Entropy of the lattice gas with at most two particles to a bond on the bilayer square lattice

The infinite bilayer square lattice has sites A and B in each cell (x,y). The bonds are A–A(1,0), A–A(0,1), A–B, B–B(1,0), B–B(0,1) and their translates, where a bare letter means cell 0. Each site holds n = 0 to 2 particles, and cᵢⱼ is 1 if nᵢ + nⱼ > 2 and otherwise 0. The Boltzmann weight has a factor (1 − cᵢⱼ) for each bond. Z sums these weights on a box of N sites with free boundaries. Bound p = lim (ln Z)/N, the entropy per site.

Bounds are rounded outwards (lower ones down, upper ones up). Gaps and percentages come from the printed numbers.

Give the states 0, 1, 2 independent probabilities (1/2, 1/2, 0) on every site, which breaks no exclusion. No state has an entropy above p, so p ≥ 0.6931.

Order the sites by y, then x, then letter, and write the weight as a product of one factor W per site, which depends on that site and on a few earlier ones, its shield. Summing over the last site turns its W into a number R(shield), and so on backwards, so each site multiplies Z by between min R and max R. Moving a positive factor from some sites in one W to their translates in another leaves p unchanged, and can make R more even. Each site is numbered 0, and its shield 1, 2, … is the first k of its list, but always includes those before the semicolon, with which it interacts.
A: A(−1,0), A(0,−1); B(−1,0), A(1,−1), B(0,−1), B(1,−1), A(2,−1), B(2,−1), A(3,−1)
B: A, B(−1,0), B(0,−1); B(1,−1), B(2,−1), A(1,−1), A(−1,0), A(2,−1), B(3,−1)
States that break an exclusion within the shield cannot occur, and are left out.

With nothing moved, only the sites that interact with site 0 matter.
A: W = (1 − c₀₁)(1 − c₀₂), so R(00) = 3, R(01) = R(10) = R(11) = 2, and otherwise R = 1.
B: W = (1 − c₀₁)(1 − c₀₂)(1 − c₀₃), so R(000) = 3, R(001) = R(010) = R(011) = R(100) = R(101) = R(110) = R(111) = 2, and otherwise R = 1.
Hence 1 × 1 ≤ e^(2p) ≤ 3 × 3, and 0.000 ≤ p ≤ 1.099.

At k = 2, move factors from 2 of B to 0 of B; 3 of B to 0 of B; 1 of A to 0 of A; 2 of A to 0 of A and 1 of B to 0 of A.
A: W = (1 − c₀₁)(1 − c₀₂) · (9/10)^(2n₀² − n₁² − n₂²) · (11/12)^(n₀²), so R(00) = 1 + 0.7425 + 0.3039 ≈ 2.046, R(01) = R(10) = 1.111 + 0.825 = 1.936, R(02) = R(20) = 1.524, R(11) = 1.2346 + 0.9167 ≈ 2.151, R(12) = R(21) = 1.694, R(22) = 2.323.
B: W = (1 − c₀₁)(1 − c₀₂)(1 − c₀₃) · (6/7)^(2n₀ − n₂ − n₃) · (12/11)^(n₁²). The 27 sums run from R(002) = 1.361 to R(222) = 2.624.
Hence, rounding outwards, 1.524 × 1.361 ≤ e^(2p) ≤ 2.324 × 2.624, and 0.364 ≤ p ≤ 0.904.

Next, arbitrary moved factors are optimized for each side separately, the lower one by a local search. The upper bound is then the Markov entropy decomposition, which replaces the entropy per site by that of a site given its shield. Gaps are relative to Δ ≈ 0.713, the midpoint of the best bounds.
k | shield states | p ≥ | p ≤ | gap/Δ | time
2 | 36 | 0.694 | 0.810 | 16% | 0.2 s
3 | 45 | 0.694 | 0.763 | 9.7% | 0.4 s
4 | 90 | 0.700 | 0.735 | 4.9% | 0.5 s
5 | 210 | 0.7088 | 0.7172 | 1.2% | 0.6 s
6 | 480 | 0.7088 | 0.7167 | 1.1% | 0.8 s
7 | 882 | 0.7088 | 0.7166 | 1.1% | 1 s
8 | 1,602 | 0.7088 | 0.7139 | 0.72% | 7 s
9 | 3,806 | 0.7115 | 0.7137 | 0.31% | 17 s

Adding B(0,−1) for A and B(2,−1) for B at k = 5 divides the gap by 4.2, while adding A(2,−1) for A and A(−1,0) for B at k = 7 removes 1.3% of it. The Bethe approximation, 0.7108, lies 0.098% of Δ below the best lower bound. At k = 6, the upper bound is 1.099 with nothing moved, 0.8096 with one-site factors, 0.7270 with pairs, 0.7169 with triples and 0.7167 with four-site factors, as with all factors.

The local distribution that attains the k = 9 upper bound has, uncertified, ⟨nᵢ⟩ = 0.486, against 0.500 in the product state. With an added weight w^(nᵢ) for each site, w = 10/11 gives p ≤ 0.6684 and w = 11/10 gives p ≤ 0.7611. As p is convex in ln w, with slope ⟨nᵢ⟩, chords to p ≥ 0.7115 prove 0.452 ≤ ⟨nᵢ⟩ ≤ 0.521, averaged over sites.